The terms of spin 1/2 of g¹⁵ with contact repulsion: a test of Hund's first rule by pair counting

15 spin-½ fermions occupy the 18 states of one l = 4 shell, without spin–orbit coupling. With n_λ the number of pairs of orbital angular momentum λ,
H = 100 n₀ + 26 n₂ + 16 n₄ + 14 n₆ + 20 n₈,
scaled and rounded from a contact repulsion. Bound E, the lowest of the 20 terms of spin 1/2, and compare it with the term that Hund's rules pick.

Bounds are rounded outwards (lower ones down, upper ones up), and the distance to Hund's term up. Gaps and percentages come from the printed numbers.

Hund's term ⁴M occurs once and contains the determinant with m = 4, …, −4 up and m = 4, 3, 2, 1, 0, −1 down. That has n₀ = 2/3, n₁ = 6, n₂ = 10/3, n₃ = 14, n₄ = 6, n₅ = 295/13, n₆ = 26/3, n₇ = 420/13 and n₈ = 34/3, so E(⁴M) ≈ 597.3333. Likewise m = 4, 3, 2, 1, 0, −1, −2, −3 up and m = 4, 3, 2, 1, 0, −1, −2 down is a ²O state with n₀ = 2/3, n₁ = 6, n₂ = 10/3, n₃ = 14, n₄ = 6, n₅ = 22, n₆ = 26/3, n₇ = 63/2 and n₈ = 77/6, so E ≤ 627.334.

Minimizing ⟨H⟩ over mean n_λ ≥ 0, under conditions that every state obeys, bounds E from below. Of the 105 pairs, spin 1/2 makes Y = n₁ + n₃ + n₅ + n₇ = S(S + 1)/2 + 3·15·13/8 = 147/2 triplets. So E ≥ 441.000, at n₁ = 147/2 and n₆ = 63/2. The squares of the charge and spin multipoles of rank k ≤ 8 can't be negative: G_k = 15 + 2 Σ R_k n_λ ≥ 0 and G′_k = 45 + 2 (Σ_(λ odd) − 3 Σ_(λ even)) R_k n_λ ≥ 0, with the 6j symbol R_k = 9(−1)^λ{4 4 λ; 4 4 k}. The three holes form pairs too. In a channel of w = 2λ + 1 (singlet) or 3(2λ + 1) (triplet) states, reordering the operators counts h_λ = n_λ + w(1 − 2·15/18) ≥ 0 of them, so n₀ ≥ 2/3, n₁ ≥ 6, n₂ ≥ 10/3, n₃ ≥ 14, n₄ ≥ 6, n₅ ≥ 22, n₆ ≥ 26/3, n₇ ≥ 30 and n₈ ≥ 34/3. With v particles unpaired (the seniority), the quasi-spin Casimir gives n₀ = (15 − v)(5 − v)/36. The levels divide into 1 with v = 1 and 19 with v = 3, so n₀ ≤ 14/9.

Each step imposes the violated condition that raises the bound most. Only the closest runners-up are named.
1. Imposing n₈ ≥ 34/3 gives E ≥ 509.000, at n₁ = 147/2, n₆ = 121/6 and n₈ = 34/3. In its place, n₀ ≥ 2/3 would give 498.333, n₂ ≥ 10/3 would give 481.000 and n₄ ≥ 6 would give 453.000.
2. Imposing n₀ ≥ 2/3 gives E ≥ 566.333, at n₀ = 2/3, n₁ = 147/2, n₆ = 39/2 and n₈ = 34/3. In its place, n₂ ≥ 10/3 would give 549.000, n₄ ≥ 6 would give 521.000 and n₃ ≥ 14 would give no gain.
3. Imposing n₂ ≥ 10/3 gives E ≥ 606.333, at n₀ = 2/3, n₁ = 147/2, n₂ = 10/3, n₆ = 97/6 and n₈ = 34/3. In its place, n₄ ≥ 6 would give 578.333.
4. Imposing n₄ ≥ 6 gives E ≥ 618.333, at n₀ = 2/3, n₁ = 147/2, n₂ = 10/3, n₄ = 6, n₆ = 61/6 and n₈ = 34/3. In its place, n₃ ≥ 14 would give no gain.
5. Imposing n₃ ≥ 14 gains nothing, but moves the minimum to n₀ = 2/3, n₁ = 119/2, n₂ = 10/3, n₃ = 14, n₄ = 6, n₆ = 61/6 and n₈ = 34/3.
6. Imposing n₅ ≥ 22 gains nothing, but moves the minimum to n₀ = 2/3, n₁ = 75/2, n₂ = 10/3, n₃ = 14, n₄ = 6, n₅ = 22, n₆ = 61/6 and n₈ = 34/3.
7. Imposing n₇ ≥ 30 gains nothing, but moves the minimum to n₀ = 2/3, n₁ = 15/2, n₂ = 10/3, n₃ = 14, n₄ = 6, n₅ = 22, n₆ = 61/6, n₇ = 30 and n₈ = 34/3.
Now all 26 hold. The linear program's multipliers give a certificate, in which no term after the first is negative in this sector. Using Σ n_λ = 105,
H = 1855/3 + 6 h₈ + 86 h₀ + 12 h₂ + 2 h₄ − 14 (Y − 147/2) ≥ 1855/3.

The best S = 1/2 vector in 28 determinants, with n_λ ≈ 0.67, 6.43, 3.33, 14.43, 6.00, 22.57, 10.16, 30.07, 11.33, gives E ≤ 618.352. Its excess of 0.019 over 618.333 comes from the certificate's terms (multiplier times value in the unrounded state), led by 2·0.00371 for h₄ (39%), 6·0.000973 for h₈ (31%) and 12·0.000383 for h₂ (24%). The other 6% is rounding. The linear program (7 ms) leaves a gap of 0.090% of 21.019, that vector's distance to ⁴M. For O cubic in the fermion operators, O†O + OO† ≥ 0 has no three-body part. These T1 and T2 conditions (0.1 s) don't change the figure.
So 20.999 ≤ E − E(⁴M) ≤ 21.019. The terms of spin 1/2 obey Hund's first rule, as is proved from step 3 on.

Lower and upper bounds on the lowest term of each spin, measured from ⁴M:
S | how many | linear program | + T1, T2 | at most
3/2 | 8 | 0.000 | 0.000 | 0.000
1/2 | 20 | 20.999 | 20.999 | 21.019
The ground state has S = 3/2, and a change of spin costs at least 20.999.